Do 4pσ and 4dπ cross in SiF²²⁺?

An electron in ℝ³ has H = −½Δ − 14/r_A − 9/r_B in atomic units, with A and B fixed R apart. In ξ = (r_A+r_B)/R and η = (r_B−r_A)/R, the level 4pσ has axial angular momentum m = 0, 2 nodes in ξ and one node in η, and 4dπ has m = 1, one node in ξ and one node in η (the names are those of the united atom). Are their energies E(R) ever equal?

Bounds are rounded outwards (lower ones down, upper ones up). The column "apart by at least" and the percentage come from the printed bounds.

4pσ starts from charge 23's 4p as −529/32 − 138.9R². 3sσ and 4pσ never cross, so at large R they end at −98/9 (n = 3 on A) and −49/8 (n = 4 on A), 4pσ with parabolic numbers n₁ = 2, n₂ = 1. There it is about −49/8 − 9/R + 27/(7R²).
4dπ starts from charge 23's 4d as −529/32 − (1587/160)R². 3pπ and 4dπ never cross, so at large R they end at −98/9 (n = 3 on A) and −49/8 (n = 4 on A), 4dπ with parabolic numbers n₁ = 1, n₂ = 1. There it is about −49/8 − 9/R.
These series put 4pσ lower at small R and 4dπ lower at large R.

With E = −2p²/R², 2r_Ar_B(H−E) is the sum of X = −∂(ξ²−1)∂ + m²/(ξ²−1) + p²(ξ²−1) − 23Rξ on ξ > 1 and Y = −∂(1−η²)∂ + m²/(1−η²) + p²(1−η²) − 5Rη on |η| < 1. 4pσ pairs X's third eigenvalue α with Y's second β, and 4dπ the second with the second. As α + β grows with p and vanishes at the level, a level is above a trial energy exactly when its α + β > 0 there. On Laguerre and Legendre series, X and Y are diagonal plus a sum of squares. Dropping the squares beyond a cut gives exact floors under α and β, and zeroing the coefficients beyond it gives ceilings.
At R = 0.3 and p = 0.875, 4pσ has α ≤ −2.7 and β ≤ 2.6, so α + β ≤ −0.1; 4dπ has α ≥ −6.34 and β ≥ 6.46, so α + β ≥ 0.12. So 4pσ < −2(0.875/0.3)² < 4dπ.
At R = 0.5 and p = 1.41, 4pσ has α ≥ −3.22 and β ≥ 3.46, so α + β ≥ 0.24; 4dπ has α ≤ −7.6 and β ≤ 7.3, so α + β ≤ −0.3. So 4dπ < −2(1.41/0.5)² < 4pσ.
Hence they cross between 0.3 and 0.5. At 0.5, cuts at N Laguerre and L Legendre terms give:
N | L | 4dπ | 4pσ | apart by at least | time
4 | 3 | [−17.7, −16.3] | [−16.2, −15.5] | 0.1 | 10 ms
4 | 5 | [−16.358, −16.354] | [−15.652, −15.646] | 0.702 | 9 ms

Bisecting [0.3, 0.5], with cuts that enclose each level to 1/30 of their difference before rounding:
R | 4pσ | 4dπ | lower | N, L (each the larger of the two levels')
0.4 | [−16.46, −16.45] | [−16.66, −16.65] | 4dπ | 4, 5
0.35 | [−16.88, −16.86] | [−16.76, −16.75] | 4pσ | 4, 5
0.38 | [−16.623, −16.620] | [−16.705, −16.702] | 4dπ | 4, 5
0.36 | [−16.788, −16.786] | [−16.743, −16.740] | 4pσ | 4, 5
0.37 | [−16.704, −16.703] | [−16.724, −16.723] | 4dπ | 5, 6
0.365 | [−16.746, −16.745] | [−16.733, −16.732] | 4pσ | 5, 6
0.368 | [−16.7206, −16.7204] | [−16.7270, −16.7269] | 4dπ | 5, 6
0.366 | [−16.7372, −16.7370] | [−16.7308, −16.7306] | 4pσ | 5, 6
0.367 | [−16.728864, −16.728862] | [−16.728836, −16.728834] | 4pσ | 7, 7
A crossing lies in [0.367, 0.368], a range of 0.27%. The product RE falls as R grows, by the virial theorem, so the energy there is between 0.368×(−16.721)/0.367 ≥ −16.767 and 0.367×(−16.728)/0.368 ≤ −16.682, using long cuts for 4pσ's floor at 0.368 and its ceiling at 0.367.

There, uncertified, 4pσ has kinetic energy 13.7, ⟨ξ⟩ = 2.74 and ⟨η⟩ = −0.29 in its eigenfunctions of X and Y, and 4dπ has 16.0, 2.84 and −0.06, so the slopes differ by 2.3/0.367 ≈ 6.3.

Since RE falls, on a stretch [x, y] the difference 4pσ − 4dπ is at least (y × 4pσ's floor at y − x × 4dπ's ceiling at x)/y:
on [0.88, 1], (0.88×14.6 − 1×12.6)/1 ≥ 0.248;
on [0.781, 0.88], (0.781×15.1 − 0.88×13.2)/0.88 ≥ 0.201;
on [0.705, 0.781], (0.705×15.4 − 0.781×13.8)/0.781 ≥ 0.101;
on [0.646, 0.705], (0.646×15.7 − 0.705×14.2)/0.705 ≥ 0.186;
on [0.599, 0.646], (0.599×15.9 − 0.646×14.6)/0.646 ≥ 0.143;
on [0.562, 0.599], (0.562×16.1 − 0.599×15)/0.599 ≥ 0.105;
on [0.532, 0.562], (0.532×16.23 − 0.562×15.18)/0.562 ≥ 0.183;
on [0.5, 0.507], (0.5×16.35 − 0.507×15.6)/0.507 ≥ 0.524.
With one more such stretch, not shown, that excludes a crossing from 0.5 to 1.